Interstitial ordering on the hexagonal lattice of chains, with a hard core, V₂ and V₃

The infinite hexagonal lattice of chains consists of the integer points (x, y, z), with metric R² = 3x² + 3xy + 3y² + 2z². Each site has an occupation n = 0 or 1, and H = Σ V nᵢnⱼ, counting each pair once, with couplings labelled by symmetry class. No two particles may form a pair of class 1. The particles model guest atoms in the octahedral holes of an hcp metal, ignoring any lower symmetry of the host.

class | R² | example | pairs per site
1 | 2 | (0,0,0) to (0,0,1) | 1
2 | 3 | (0,0,0) to (1,0,0) | 3
3 | 5 | (0,0,0) to (1,0,1) | 6

Bound the least energy per site E₀ at each filling θ from 0 to close packing, for (V₂, V₃) = (5, −1), (6, 5) and (2, 1).

With spatial averages θ = ⟨n⟩ and P = ⟨nᵢnⱼ⟩, the energy per site is E = 3V₂P₂ + 6V₃P₃. An inequality that holds in every state of a small cluster can be averaged over all the cluster's symmetry images. That makes it a linear constraint on these moments in any configuration, periodic or not. Below, a, b, c, … are the values on a cluster's sites, in order, and brackets give the classes of their pairs. Coexisting domains of two structures attain the chord between their points (θ, E). Kanamori's method proves a chord to be E₀ by writing E minus the chord as a sum of nonnegative terms.

For (5, −1), E = 15P₂ − 6P₃. A search of periodic cells suggests these structures, with moments (θ, P₂, P₃):
I: the empty lattice; (0, 0, 0); E = 0
II: particles only where x − y − z ≡ 0 mod 3 (3-site cell); (1/3, 0, 1/6); E = −1
III: particles only where y + z ≡ 0 mod 2 (2-site cell); (1/2, 1/6, 1/3); E = 1/2

On the triangle a (0,0,0), b (0,1,0), c (1,0,1) [ab in class 2; ac, bc in 3], the integer N = a+b−c has ⟨N⟩ = θ and ⟨N²⟩ = 3θ + 2P₂ − 4P₃, so N(N−1) ≥ 0 gives L₁ = θ + P₂ − 2P₃ ≥ 0.
Chord I–II is exact, as E + 3θ = 3L₁ + 12P₂ ≥ 0.
On the rectangle a (0,0,0), b (1,0,0), c (0,0,1), d (1,0,1) [ac, bd excluded; ab, cd in 2; ad, bc in 3], N = a+b+c+d has ⟨N⟩ = 4θ and ⟨N²⟩ = 4θ + 4P₂ + 4P₃, so (N−1)(N−2) ≥ 0 gives L₂ = 1 − 4θ + 2P₂ + 2P₃ ≥ 0.
Chord II–III is exact, as E − (9θ − 4) = 7L₁ + 4L₂ ≥ 0.
On (0,0,0), (0,0,1) [excluded], L₃ = ⟨(1−a)(1−b)⟩ = 1 − 2θ ≥ 0.
Also 1/2 − θ = (1/2)L₃, so III is close-packed.

So at chemical potential μ the ground state has θ = 1/3 for −3 < μ < 9. A linear program at fixed θ also bounds E₀, starting from the range that the one-site moment leaves each term alone (Fréchet's inequalities). The table gives its bound at the θ of II and III as larger clusters are admitted, and the worst gap there, relative to |E| = 1 of II.

θ | 1/3 | 1/2 | gap
each term alone (Fréchet) | −2 | −3 | 350%
plus L on ≤ 2 sites | −2 | −3 | 350%
plus L on ≤ 3 sites | −1 | −3/2 | 200%
plus L on ≤ 4 sites | −1 | 1/2 | 0

For (6, 5), E = 18P₂ + 30P₃. The candidates are:
I: θ = 0, E = 0
IV: particles only where 2x − 2y + 3z ≡ 0 mod 6 (6-site cell); (1/6, 0, 0); E = 0
V: particles only where 2x − 2y + 3z ≡ 0, 2 mod 6 (6-site cell); (1/3, 1/6, 0); E = 3
VI: particles only where z ≡ 0 mod 2 (2-site cell); (1/2, 1/2, 0); E = 9

Chord I–IV is exact, as E = 18P₂ + 30P₃ ≥ 0.
On a (0,0,0), b (1,0,0), c (0,1,0), d (0,0,1), e (1,0,1), f (0,1,1) [ad, be, cf excluded; ab, ac, bc, de, df, ef in 2; ae, af, bd, bf, cd, ce in 3], N = a+b+c+d+e+f has ⟨N⟩ = 6θ and ⟨N²⟩ = 6θ + 12P₂ + 12P₃, so (N−1)(N−2) ≥ 0 gives L₄ = 1 − 6θ + 6P₂ + 6P₃ ≥ 0.
Chord IV–V is exact, as E − (18θ − 3) = 3L₄ + 12P₃ ≥ 0.
Chord V–VI is exact, as E − (36θ − 9) = 9L₂ + 12P₃ ≥ 0.
So θ = 1/6 for 0 < μ < 18 and θ = 1/3 for 18 < μ < 36. At θ = 1/2 the linear program's bound, with Fréchet's inequalities always kept, drops from 9 to 6 without L₂. No other single L matters there.

For (2, 1), E = 6P₂ + 6P₃. The candidates are:
I: θ = 0, E = 0
IV: θ = 1/6, E = 0
II: θ = 1/3, E = 1
III: θ = 1/2, E = 3

Chord I–IV is exact, as E = 6P₂ + 6P₃ ≥ 0.
Chord IV–II is exact, as E − (6θ − 1) = L₄ ≥ 0.
Chord II–III is exact, as E − (12θ − 3) = 3L₂ ≥ 0.
So θ = 1/6 for 0 < μ < 6 and θ = 1/3 for 6 < μ < 12. At θ = 1/2 the linear program's bound drops from 3 to 2 without L₂. No other single L matters there.

The searches whose results were kept took 0.9 s.